A donor with mass ratio 2 in a magnetic field of 8, m = −1: a short moment bootstrap, with its complete proof

An electron moves at distance r from a charge 1 fixed at the origin, and at distance ρ from the z axis. Its mass is 2 along z and 1 across, so throughout, the z terms of ∇² and of products of gradients are divided by 2. A magnetic field of strength 8 is parallel to z. In the symmetric gauge, and with spin left out, it adds 8²/8 times the squared distance from the axis, and 8/2 times the angular momentum about it. E is the lowest level with angular momentum −1 about the z axis. In the crystal's effective atomic units
  H = −∇²/2 + V, with V = −1/r − 4 + 8ρ².
A large variational calculation gives a computed E, which guides the searches but is not used in the proofs. The task is to bound E from both sides without a basis set, by a proof that can be checked by hand.

The configurations are 0 ≤ ρ ≤ r. The lowest state is unique and has no nodes beyond those that its symmetry forces, so it is χ times a function of r and ρ, where χ = x − iy. As ∇²χ = 0, ∇²(χf) = χΔf, where Δf = ∇²f + 2∇χ·∇f/χ. Then
  |∇r|² = 1/2 + ρ²/(2r²), |∇ρ|² = 1, ∇r·∇ρ = ρ/r, Δr = 4/r − ρ²/(2r³), Δρ = 3/ρ.

Let ψ be the lowest state, ⟨X⟩ the mean of X with weight |ψ|², and g = ∇ ln(ψ/χ). For any function f, ⟨f(H − E)⟩ = 0, which after integrating by parts reads
  ⟨f|g|²/2 + f(V − E) − Δf/4⟩ = 0.
For any vector field Y, integrating by parts gives
  ⟨Y·g + div Y/2⟩ = 0,
where div includes the weight |χ|², so that div(h∇v) = ∇h·∇v + hΔv. Here Y and ∇f must stay bounded near the charges, have no jumps, and grow at most like a power, so that no boundary term is left. The bootstrap keeps a few of these identities, forgets that they come from a wave function, and allows any probability distribution of the configuration and of g that satisfies them. The bound is the lowest energy of any allowed distribution. An identity that this distribution already satisfies can't improve it alone. One that it violates may not either, if other distributions tie with it. To prove a bound, add the identities with multipliers, so that f and Y become sums, and κ multiplies the virial theorem, ⟨|g|²/2 − V′/2⟩ = 0, where V′ is the derivative of V with respect to a dilation, which multiplies each term by its degree in length. Completing the square in g gives
  ⟨f(V − E) − κV′/2 − Δf/4 + div Y/2 − |Y|²/(2(f + κ))⟩ ≤ 0, provided that f ≥ 0 and f + κ ≥ 0.
So if the function in these brackets is nowhere negative with E₀ in place of E, then (E − E₀)⟨f⟩ ≥ 0, and E ≥ E₀. “Proved” means that this was verified rigorously for all configurations by Bernstein subdivision. Proved bounds are rounded outwards, the window comes from the printed bounds, and its percentage is rounded up. Limits are for ε → 0⁺, and a vanishing probability can still add to a mean that is large there. The distributions are rounded, so they meet even the kept identities only to within about 3% of their terms.

Each round scans a list of 11 simple identities for single additions, taking each f with its matching Y. It also looks for groups, by adding all the identities up to some degree and, if they gain, dropping the least useful in turn. It sets aside additions that gain too little, are numerically doubtful, or would bring more than 6 new identities or 12 in all. Of the rest it keeps the one with the largest estimate of ln(old gap/new gap)/(n + 1), even if another has a better bound. Here n is the number of identities added, and the gap is to the computed E. Any other additions shown are picked afterwards, and only if their bounds are worse and don't nearly tie. The tests on the distributions also come afterwards, and play no part in the choice.

Start with (1) and (2):
  (1) f = 1: ⟨|g|²⟩/2 − ⟨1/r⟩ − 4 + 8⟨ρ²⟩ − E = 0.
  (2) Y = ∇r: ⟨∇r·g⟩ + 2⟨1/r⟩ − ⟨ρ²/r³⟩/4 = 0.
With f = 1 and Y = 0.6∇r, E ≥ −4.1 is proved.

Round 1. Some of the candidate identities:
  (3) Y = ρ∇ρ: ⟨ρ∇ρ·g⟩ + 2 = 0.
  (4) The virial theorem, from ⟨[H, G]⟩ = 0 for the generator G of dilations: ⟨|g|²⟩/2 − ⟨1/r⟩/2 − 8⟨ρ²⟩ = 0.
Adding identities to those kept so far would give (computed):
  (3): E ≥ 2.3
  (4): no gain (meaning under about 1% of what is left to gain)
Keep (3). With f = 1 and Y = 0.58∇r + 3.6ρ∇ρ, E ≥ 2.33 is proved.
The allowed distribution with the lowest energy is about this one (computed), which no wave function has:
  probability 1 at r = 0.67, ρ = 0.67 (perpendicular to the axis), with g = −0.58∇r − 2.41∇ρ
  probability 0.21ε at r = ε, ρ = ε (at the origin, perpendicular to the axis), with g = −0.58∇r

Round 2. Some of the candidate identities, tested on this distribution with E = 2.33:
  (5) f = ρ²: ⟨ρ²|g|²⟩/2 − 2 − ⟨ρ²/r⟩ − 4⟨ρ²⟩ + 8⟨ρ⁴⟩ − E⟨ρ²⟩ = 0.
    Here the left side is 2.01 − 2.00 − 0.67 − 1.80 + 1.61 − 1.05 ≈ −1.90.
  (6) Y = ρ²∇r: ⟨ρ²∇r·g⟩ + 3⟨ρ²/r⟩ − ⟨ρ⁴/r³⟩/4 = 0.
    Here the left side is −1.34 + 2.01 − 0.17 ≈ 0.50.
  (4) as above.
    Here the left side is 4.47 − 0.85 − 3.59 ≈ 0.03.
  (7) f = r²: ⟨r²|g|²⟩/2 − 9/4 − ⟨r⟩ − 4⟨r²⟩ + 8⟨r²ρ²⟩ − E⟨r²⟩ = 0.
    Here the left side is 2.01 − 2.25 − 0.67 − 1.80 + 1.61 − 1.05 ≈ −2.15.
  (8) Y = r²∇r: ⟨r²∇r·g⟩ + 5⟨r⟩/2 + ⟨ρ²/r⟩/4 = 0.
    Here the left side is −1.34 + 1.68 + 0.17 ≈ 0.51.
  (9) f = r: ⟨r|g|²⟩/2 − ⟨1/r⟩ + ⟨ρ²/r³⟩/8 − 1 − 4⟨r⟩ + 8⟨rρ²⟩ − E⟨r⟩ = 0.
    Here the left side is 2.99 − 1.70 + 0.21 − 1.00 − 2.68 + 2.41 − 1.56 ≈ −1.33.
  (10) Y = r∇r: ⟨r∇r·g⟩ + 9/4 = 0.
    Here the left side is −2.00 + 2.25 ≈ 0.25.
Adding identities to those kept so far would give (computed):
  (5) and (6): E ≥ 2.52
  (4): no gain
  (7) and (8): no gain
  (9) and (10): no gain
Keep (5) and (6). Leaving one of them out would give, for example (computed):
  (5) alone: no gain
With f = 1 + 0.06ρ² and Y = (0.59 + 0.6ρ²)∇r + 3.37ρ∇ρ, E ≥ 2.51 is proved.
The allowed distribution with the lowest energy is about this one (computed), which no wave function has:
  probability 0.51 at r = 0.877, ρ = 0.877 (perpendicular to the axis), with g = −1.01∇r − 2.83∇ρ
  probability 0.37 at r = 0.38, ρ = 0.38 (perpendicular to the axis), with g = −0.671∇r − 1.27∇ρ
  probability 0.12 at r = 1/ε, ρ = 0 (far away, along the axis), with g = −0.59∇r

Round 3. Some of the candidate identities, tested on this distribution with E = 2.51:
  (9) as above.
    Here the left side tends to −∞.
  (10) as above.
    Here the left side tends to −∞.
  (11) Y = rρ∇ρ: ⟨rρ∇ρ·g⟩ + 2⟨r⟩ + ⟨ρ²/r⟩/2 = 0.
    Here the left side tends to +∞.
  (4) as above.
    Here the left side is 4.47 − 0.78 − 3.57 ≈ 0.12.
  (7) as above.
    Here the left side tends to −∞.
  (8) as above.
    Here the left side tends to −∞.
Adding identities to those kept so far would give (computed):
  (4), (9), (10) and (11): E ≥ 2.80
  (9) and (10): no gain
  (4): no gain
  (7) and (8): no gain
Keep (4), (9), (10) and (11). Leaving one of them out would give, for example (computed):
  (4), (9) and (10) alone: no gain
  (9), (10) and (11) alone: E ≥ 2.72
With none left out, the optimum is near f = 1 + 2.62r + 0.0107ρ², Y = (2.14 + 5.35r + 0.0516ρ²)∇r + (10.5rρ − 1.35ρ)∇ρ and κ = 0.437.
One more round was tried, but did not end in a better proved bound. The best bound proved along the way, by Bernstein subdivision, is E ≥ 2.797, with f = 1 + 2.76r + 0.0006ρ², Y = (2.203 + 5.6r)∇r + (11rρ − 1.54ρ)∇ρ and κ = 0.44.

No short proof is found for E₀ = 2.795 or 2.79, so settle for E₀ = 2.78. Try larger and larger scales for the multipliers, rounding them to whole numbers one at a time and optimizing the rest again. The shortest proof found has f = 23 + 60r, Y = (49 + 123r − ρ²)∇r + (240rρ − 31ρ)∇ρ and κ = 10. Then
  Δf = 240/r − 30ρ²/r³
  div Y = 196/r − 49ρ²/(2r³) + 859/2 + 960r + 234ρ²/r + ρ⁴/(2r³)
  |Y|² = (49 + 123r − ρ²)²/2 + (240rρ − 31ρ)² + 2ρ(240rρ − 31ρ)(49 + 123r − ρ²)/r + ρ²(49 + 123r − ρ²)²/(2r²)
  U = f(V − E₀) − κV′/2 − Δf/4 + div Y/2 = 10/r − 4.75ρ²/r³ − 1.19 + 73.2r + 117ρ²/r + 0.25ρ⁴/r³ + 104ρ² + 480rρ²
No term of f or of f + κ is negative, so it remains to show that 2(f + κ)U ≥ |Y|². Multiply by D = 50r³, which is positive:
  2DU = 1000r² − 475ρ² − 119r³ + 7320r⁴ + 11700r²ρ² + 25ρ⁴ + 10400r³ρ² + 48000r⁴ρ²
  D|Y|² = 60025r³ + 60025rρ² + 301350r⁴ + 149450r²ρ² + 378225r⁵ + 1218525r³ρ² − 2450rρ⁴ + 2201850r⁴ρ² − 3050r²ρ⁴ + 2880000r⁵ρ² − 23975r³ρ⁴ + 25rρ⁶
  N = D(2(f + κ)U − |Y|²) = 33000r² − 15675ρ² − 3952r³ − 88525rρ² − 66930r⁴ + 236650r²ρ² + 825ρ⁴ + 60975r⁵ − 173325r³ρ² + 3950rρ⁴ + 6150r⁴ρ² + 3050r²ρ⁴ + 23975r³ρ⁴ − 25rρ⁶
N/(D(f + κ)²) is lowest near r = 0.47, ρ = 0.47, so try simple squares, including some that are small there, along with factors that can't be negative in any configuration, and choose among them by linear programming:
  N = (410 + 39r)(6r − 5r² − 12ρ² + 10rρ²)² + 2(1 − r)²(6189 + 22000r + 15000ρ²)(r² − ρ²) + 10000r(2ρ² − r²)² + 5000r³(2ρ² − r)² + 2563ρ²(1 − 2r)² + (5860 + 223r² + 28215ρ² + 951r³ + 3266rρ² + 25rρ⁴)(r² − ρ²) + 2r² + 11rρ² + 559r⁴ + 49r⁵ + 50r⁴ρ² + 1410r²ρ⁴ + 50r³ρ⁴
In the final forms, every term is a product of squares and of factors that are nonnegative in the allowed ranges, so N ≥ 0 everywhere, and E ≥ 2.78.

For an upper bound, try ψ = χP exp(−S), with S = αr and P a polynomial. With the parameters optimized (computed), a constant polynomial gives 3.6520. Add up to three more terms, one at a time, for as long as each closes at least 5% of the gap to the computed E and leaves the working short.
For the first of them, eight candidates are tried. The best, and a few of those that do clearly worse, would give:
  r²: 3.0277
  ρ²: 3.2999
  r⁴: 3.1838
Keep r².
The other seven are tried for the next term, and are listed in the same way:
  r: 3.0206
  rρ²: 2.8843
  r⁴: 2.9920
  r² − ρ²: 2.9961
Keep rρ².
The other six are tried for the next term, and are listed in the same way:
  r² − ρ²: 2.8840
  ρ⁴: 2.8617
  r: 2.8821
  ρ²: 2.8840
Keep ρ⁴.

Take S = 17r/4 and P = 2 + 27r² − 26rρ² + 6ρ⁴. By the variational principle E ≤ ⟨WP² + |∇P|²/2⟩/⟨P²⟩, where ⟨X⟩ is now the mean of X with weight |χ|² exp(−2S). Here
  W = V + ΔS/2 − |∇S|²/2 = 15/(2r) − 17ρ²/(16r³) − 545/64 − 289ρ²/(64r²) + 8ρ²
  P² = 4 + 108r² − 104rρ² + 729r⁴ + 24ρ⁴ − 1404r³ρ² + 1000r²ρ⁴ − 312rρ⁶ + 36ρ⁸
  |∇P|²/2 = 729r² + 729ρ² − 3510rρ² − 702ρ⁴/r + 1352r²ρ² + 169ρ⁶/r² + 2817ρ⁴ − 1248rρ⁴ − 624ρ⁶/r + 288ρ⁶
Averaged over directions with weight |χ|², ρ² → 4r²/5, ρ⁴ → 24r⁴/35, ρ⁶ → 64r⁶/105, ρ⁸ → 128r⁸/231 and ρ¹⁰ → 512r¹⁰/1001. The radial integral has the weight r⁴, with r from 0 to ∞. Every integrand is then a polynomial times an exponential, and ∫rⁿ exp(−kr) = n!/kⁿ⁺¹.
With the exact means, ⟨P²⟩ ≈ 68.4107 and ⟨WP² + |∇P|²/2⟩ ≈ 195.897, which proves E ≤ 2.8636.

Together, 2.78 ≤ E ≤ 2.8636, a window of 0.0836. The continuum for this symmetry starts at 4, so the state is bound, and the window is at most 7.4% of its binding energy.